Anderson's cluster bound for the quantum Blume–Capel model on the infinite square lattice

Each site is bonded to its four nearest neighbours. For spins 1, H = Σ J SᵢᶻSⱼᶻ + Σ D (Sᵢᶻ)² − Σ h Sᵢˣ. Enclose the ground-state energy per site, e₀, for
  (a) J = −1; D = 4; h = 6
  (b) J = −1; D = 2; h = 5

Bounds are rounded outwards (lower ones down, upper ones up). Percentages come from the rounded numbers as printed.

(a) The lattice contains a square, with bonds 1–2, 1–4, 2–3, 3–4. Let K be the same model on this cluster, with J = −1; D = 2; h = 3. Its couplings total ΣJ = −4, ΣD = 8, Σh = 12, which is what H has for 2 sites, counting half of each bond at a site. The lattice's symmetries reach every site and every bond, so all copies of K add up to a multiple of H. Hence e₀ is at least K's lowest level divided by that number of sites.

To avoid roots, write each coefficient as ψ times √2 for every site with Sᶻ = 0. No off-diagonal element is positive, so by Perron–Frobenius some ground state is nonnegative and has every symmetry. Up to the site permutations (1 2 3 4) and (1 3), and flipping all spins, the amplitudes (with their weights) are ψ₁ on ↑↑↑↑ (2), ψ₂ on ↑↑↑0 (16), ψ₃ on ↑↑↑↓ (8), ψ₄ on ↑↑00 (32), ψ₅ on ↑↑0↓ (32), ψ₆ on ↑↑↓↓ (4), ψ₇ on ↑0↑0 (16), ψ₈ on ↑0↑↓ (16), ψ₉ on ↑000 (64), ψ₁₀ on ↑00↓ (32), ψ₁₁ on ↑0↓0 (16), ψ₁₂ on ↑↓↑↓ (2), ψ₁₃ on 0000 (16). The weight w counts the configurations that share an amplitude, times 2 for each site with Sᶻ = 0. K is symmetric for the squared norm Σ wψ², and ⟨K⟩ = Σ wψ(Kψ)/Σ wψ². On the amplitudes, K acts as
  (Kψ)₁ = 4ψ₁ − 12ψ₂
  (Kψ)₂ = −(3/2)ψ₁ + 4ψ₂ − (3/2)ψ₃ − 6ψ₄ − 3ψ₇
  (Kψ)₃ = −3ψ₂ + 8ψ₃ − 6ψ₅ − 3ψ₈
  (Kψ)₄ = −3ψ₂ + 3ψ₄ − 3ψ₅ − 6ψ₉
  (Kψ)₅ = −(3/2)ψ₃ − 3ψ₄ + 6ψ₅ − (3/2)ψ₆ − 3ψ₁₀ − 3ψ₁₁
  (Kψ)₆ = −12ψ₅ + 8ψ₆
  (Kψ)₇ = −3ψ₂ + 4ψ₇ − 3ψ₈ − 6ψ₉
  (Kψ)₈ = −(3/2)ψ₃ − 3ψ₇ + 8ψ₈ − 6ψ₁₀ − (3/2)ψ₁₂
  (Kψ)₉ = −3ψ₄ − (3/2)ψ₇ + 2ψ₉ − 3ψ₁₀ − (3/2)ψ₁₁ − 3ψ₁₃
  (Kψ)₁₀ = −3ψ₅ − 3ψ₈ − 6ψ₉ + 5ψ₁₀
  (Kψ)₁₁ = −6ψ₅ − 6ψ₉ + 4ψ₁₁
  (Kψ)₁₂ = −12ψ₈ + 12ψ₁₂
  (Kψ)₁₃ = −12ψ₉
For any positive ψ, the lowest level is a weighted average of the entry-by-entry ratios Kψ/ψ, as the overlap of ψ with that nonnegative ground state shows. So the least ratio is a lower bound (Barta). ψ = (45, 47, 27, 56, 36, 26, 50, 29, 68, 44, 49, 17, 94) gives Kψ = (−384, −406, −228, −489, −621/2, −224, −436, −248, −1189/2, −383, −428, −144, −816), so e₀ ≥ (−1189/136)/2 = −1189/272 ≥ −4.3714.

For an upper bound, give every site the unnormalized amplitudes (3, 4√2, 3) on ↑, 0, ↓, with ⟨Sᶻ⟩ = 0, ⟨(Sᶻ)²⟩ = 9/25 and ⟨Sˣ⟩ = 24/25. With 2 bonds per site, e₀ ≤ 4·(9/25) − 6·(24/25) = −4.32.

Hence −4.3714 ≤ e₀ ≤ −4.32, a gap of 0.74% of the trial energy's depth below the spectrum's mean (at 8/3).

(b) The lattice contains a square, with bonds 1–2, 1–4, 2–3, 3–4. Let K be the same model on this cluster, with J = −2; D = 2; h = 5. Its couplings total ΣJ = −8, ΣD = 8, Σh = 20, which is what H has for 4 sites.

Now
  (Kψ)₁ = −20ψ₂
  (Kψ)₂ = −(5/2)ψ₁ + 2ψ₂ − (5/2)ψ₃ − 10ψ₄ − 5ψ₇
  (Kψ)₃ = −5ψ₂ + 8ψ₃ − 10ψ₅ − 5ψ₈
  (Kψ)₄ = −5ψ₂ + 2ψ₄ − 5ψ₅ − 10ψ₉
  (Kψ)₅ = −(5/2)ψ₃ − 5ψ₄ + 6ψ₅ − (5/2)ψ₆ − 5ψ₁₀ − 5ψ₁₁
  (Kψ)₆ = −20ψ₅ + 8ψ₆
  (Kψ)₇ = −5ψ₂ + 4ψ₇ − 5ψ₈ − 10ψ₉
  (Kψ)₈ = −(5/2)ψ₃ − 5ψ₇ + 10ψ₈ − 10ψ₁₀ − (5/2)ψ₁₂
  (Kψ)₉ = −5ψ₄ − (5/2)ψ₇ + 2ψ₉ − 5ψ₁₀ − (5/2)ψ₁₁ − 5ψ₁₃
  (Kψ)₁₀ = −5ψ₅ − 5ψ₈ − 10ψ₉ + 6ψ₁₀
  (Kψ)₁₁ = −10ψ₅ − 10ψ₉ + 4ψ₁₁
  (Kψ)₁₂ = −20ψ₈ + 16ψ₁₂
  (Kψ)₁₃ = −20ψ₉
ψ = (90, 75, 44, 74, 51, 42, 64, 39, 75, 53, 61, 24, 90) gives Kψ = (−1500, −1245, −728, −1232, −849, −684, −1064, −630, −2495/2, −882, −1016, −396, −1500), so e₀ ≥ (−50/3)/4 = −25/6 ≥ −4.1667.

For an upper bound, give every site the unnormalized amplitudes (3, 4√2, 3) on ↑, 0, ↓, with ⟨Sᶻ⟩ = 0, ⟨(Sᶻ)²⟩ = 9/25 and ⟨Sˣ⟩ = 24/25. With 2 bonds per site, e₀ ≤ 2·(9/25) − 5·(24/25) = −4.08.

Hence −4.1667 ≤ e₀ ≤ −4.08, a gap of 1.6% of the trial energy's depth below the spectrum's mean (at 4/3).